Making a bootstrap see the offset charge of a Cooper-pair box with Josephson energy −0.5 cos φ + 0.25 sin 2φ

An island has H = 4(n − g)² + V in units of e²/2C, with V = −0.5 cos φ + 0.25 sin 2φ and offset charge g = 0.3. The phase has period 2π, and n = −i d/dφ counts Cooper pairs, with no cut-off. Bound the ground energy E₀.

Bounds, including those on the charging energy, ε and the shift, are rounded outwards (lower ones down, upper ones up). Gaps and percentages come from the printed numbers.

The charging energy is 4n² − 2.4n + 0.36. With u = exp(iφ), n − g has the same commutators as n, so squares alone can't prove more than the ground energy at g = 0. But charges are integers, which makes P = n(n − 1) nonnegative.

Subtracting
  1.1n(n − 1)
leaves the charging energy 2.9n² − 1.3n + 0.36, which is at least 0.2143 for all real n. Its offset can only raise the energy, so E₀ ≥ 0.2143 + min ε, where ε is the local energy of any exp F under 2.9n² + V. Take
  F = 0.14 cos φ − 0.02 sin 2φ
  ∂F = −0.14 sin φ − 0.04 cos 2φ
  ε = −0.03074 − 0.094 cos φ + 0.01624 sin φ + 0.02842 cos 2φ + 0.018 sin 2φ − 0.01624 sin 3φ − 0.00232 cos 4φ
A sum of squares proves ε ≥ −0.13, so E₀ ≥ 0.0843.

Level L imposes ⟨O†O⟩ ≥ 0 on products of up to L of V's exponentials, or up to L − 1 and one charge, and ⟨O†PO⟩ ≥ 0 on products of up to L − 1. The duals are checked exactly. The gap is the distance to the best upper bound, relative to the shift E₀(g) − E₀(0) ≈ 0.343.

L | free moments | lower bound without P | with P | gap | seconds
1 | 14 | −0.048 | 0.255 | 0.16 | 0.01
2 | 38 | −0.033028 | 0.310026 | 4.5×10⁻⁵ | 0.07
3 | 62 | −0.03302528 | 0.31004126 | 2.9×10⁻⁸ | 0.3

A trial state with |n| ≤ 30 gives E₀ ≤ 0.31004127. At g = 0, the last bound without P and a similar trial state put E₀(0) in [−0.03302528, −0.03302527], so the shift lies in [0.34306653, 0.34306655]. At level 2 the heaviest term with P is about 1.9 O†PO, with O ≈ 0.5 + i + 0.1u, rounded to tenths and without any smaller terms.

kept at level 2 (selected cases) | lower bound | part of the full gain
no P | −0.0331 | 0%
only ⟨P⟩ ≥ 0 | 0.2828 | 92.1%
everything | 0.3100 | 100%

The last optimum without P has ⟨n⟩ = g and ⟨n(n − 1)⟩ = −0.20, which no integer charge allows.

As the offset varies:

g | E₀, from level 2 and a trial state
0.1 | [0.005680, 0.005688]
0.2 | [0.121120, 0.121131]
0.4 | [0.557398, 0.557454]
0.5 | [0.739716, 0.739741]